Weighted Anderson clusters for a spin-½ Heisenberg strip with three sites, one square and two pentagons per cell

Each cell n ∈ ℤ has spins aₙ, bₙ and cₙ of length ½ (ħ = 1), and

H = Σₙ [0.5 (aₙ·bₙ + bₙ·cₙ) + aₙ·aₙ₊₁ + bₙ·cₙ₊₁ + cₙ·bₙ₊₁].

Bound the ground-state energy per cell, e, by sharing each coupling among its copies in a finite cluster, equally and then optimally.

Gaps come from the printed, rounded bounds.

If the translates of K add up to H, then e is at least K's lowest level. All bounds are verified and rounded outwards. On the consecutive sites a₁, b₁, c₁, a₂, b₂, c₂ (written a₁…c₂), equal shares give

K = (1/4) (a₁·b₁ + a₂·b₂ + b₁·c₁ + b₂·c₂) + a₁·a₂ + b₁·c₂ + c₁·b₂.

The sectors of K begin at −2.2863 for total spin 0 (5 multiplets), −1.385 for 1 (9), −0.323 for 2 (5) and 1 for 3 (1). The lowest is a root of 64λ⁴ + 160λ³ + 12λ² − 48λ − 9. So e ≥ −2.287.

On c₁…c₃, equal shares give

K = (1/4) (a₂·b₂ + a₃·b₃ + b₂·c₂ + b₃·c₃) + a₂·a₃ + b₂·c₃ + (1/2) (c₁·b₂ + c₂·b₃).

The sectors of K begin at −1.9823 for total spin ½ (14 multiplets), −1.472 for 3/2 (14), −0.423 for 5/2 (6) and 1 for 7/2 (1). So e ≥ −1.983.

The lowest multiplet has ⟨a₂·b₂⟩ = −0.035 and ⟨a₃·b₃⟩ = −0.052; ⟨b₂·c₂⟩ = −0.147 and ⟨b₃·c₃⟩ = −0.163; ⟨c₁·b₂⟩ = −0.26 and ⟨c₂·b₃⟩ = −0.71. To first order, moving part of a positive coupling to a copy with a higher mean raises the level. Optimizing and rounding gives

K = 0.3 a₂·b₂ + 0.2 a₃·b₃ + a₂·a₃ + 0.5 b₂·c₂ + b₂·c₃ + c₁·b₂.

The sectors of K begin at −1.841 for total spin ½, −1.853 for 3/2, −0.836 for 5/2 and 1 for 7/2. So e ≥ −1.853. This cluster's −1.841 in the table below uses the shares before rounding.

Matrix-product states of bond dimension χ give e ≤ −1.100 (χ = 2), −1.279 (χ = 4), −1.391 (χ = 8), −1.410 (χ = 16), −1.423 (χ = 32) and −1.426 (χ = 48). For 11 of the 24 clusters tried, picked by their results, the table has the lower bound with equal shares, that level's total spin, and the bound with optimized shares. A gap is the distance to −1.426 as a fraction of |e| ≈ 1.426.

cluster | spins | states | equal shares | total spin | gap | optimized | gap | time
a₁…c₂ | 6 | 64 | −2.287 | 0 | 60% | −2.287 | 60% | 0.02 s
c₁…c₃ | 7 | 128 | −1.983 | ½ | 39% | −1.841 | 29% | 0.05 s
c₁…a₄ | 8 | 256 | −1.747 | 1 | 23% | −1.613 | 13% | 0.09 s
b₁…a₄ | 9 | 512 | −1.664 | ½ | 17% | −1.593 | 12% | 0.1 s
a₁…a₄ | 10 | 1024 | −1.701 | 0 | 19% | −1.587 | 11% | 0.3 s
b₁…b₄ | 10 | 1024 | −1.657 | 0 | 16% | −1.580 | 11% | 0.2 s
c₁…c₄ | 10 | 1024 | −1.626 | 1 | 14% | −1.577 | 11% | 0.2 s
a₁…b₄ | 11 | 2048 | −1.636 | ½ | 15% | −1.574 | 10% | 0.3 s
a₁…c₄ | 12 | 4096 | −1.679 | 0 | 18% | −1.570 | 10% | 1 s
c₁…c₅ | 13 | 8192 | −1.613 | ½ | 13% | −1.530 | 7.3% | 1 s
a₁…b₅ | 14 | 16384 | −1.604 | 0 | 12% | −1.506 | 5.6% | 4 s

So −1.506 ≤ e ≤ −1.426. The lower bound comes from the row a₁…b₅, by a separate certificate that is not printed. Optimized, b₁…a₄ already beats the −1.604 of 14 spins with equal shares. On a₁…b₄ optimizing gains 0.062. With the rest kept equal, reweighting aₙ·bₙ and bₙ·cₙ alone recovers 14% of the unrounded gain; aₙ·aₙ₊₁, bₙ·cₙ₊₁ and cₙ·bₙ₊₁ alone, 76% (separate gains need not add up).

On a₁…b₅, the rounded shares below, listed from left to right, prove e ≥ −1.509. This cluster's −1.506 in the table above uses the shares before rounding. At the optimum, some state of the lowest level gives all copies of a term one mean. The means are uncertified.

term | copies' means at equal shares | new shares | common mean at the optimum | trial state
aₙ·bₙ | −0.16, −0.01, −0.24, −0.001, −0.37 | 0, 0.13, 0.26, 0.11, 0 | −0.105 | −0.068
aₙ·aₙ₊₁ | −0.61, −0.35, −0.43, −0.53 | 0.16, 0.34, 0.35, 0.15 | −0.454 | −0.436
bₙ·cₙ | −0.23, −0.18, −0.17, −0.20 | −0.01, 0.17, 0.22, 0.12 | −0.223 | −0.271
bₙ·cₙ₊₁ | −0.61, −0.35, −0.50 | 0.26, 0.15, 0.59 | −0.447 | −0.411
cₙ·bₙ₊₁ | −0.58, −0.27, −0.59, −0.42 | 0.05, 0.6, 0.1, 0.25 | −0.441 | −0.410

Periodic rings have the uncertified energies per cell −1.3425 for 3 cells (above [−1.506, −1.426]), −1.5651 for 4 (below) and −1.4004 for 5 (above).

With coupling J on aₙ·aₙ₊₁, bₙ·cₙ₊₁ and cₙ·bₙ₊₁, the cluster c₁…c₃ has these rounded best shares. The upper bounds use χ ≤ 16.

J | equal-share bound | shares of aₙ·bₙ | bₙ·cₙ | cₙ·bₙ₊₁ | e ≥ | e ≤
0.25 | −0.669 | 0.3, 0.2 | 0.4, 0.1 | 0.2, 0.05 | −0.659 | −0.583
0.5 | −1.065 | 0.31, 0.19 | 0.48, 0.02 | 0.48, 0.02 | −1.020 | −0.819
1.5 | −2.933 | 0.25, 0.25 | 0.5, 0 | 1.5, 0 | −2.708 | −2.039
2 | −3.891 | 0.25, 0.25 | 0.5, 0 | 2, 0 | −3.572 | −2.679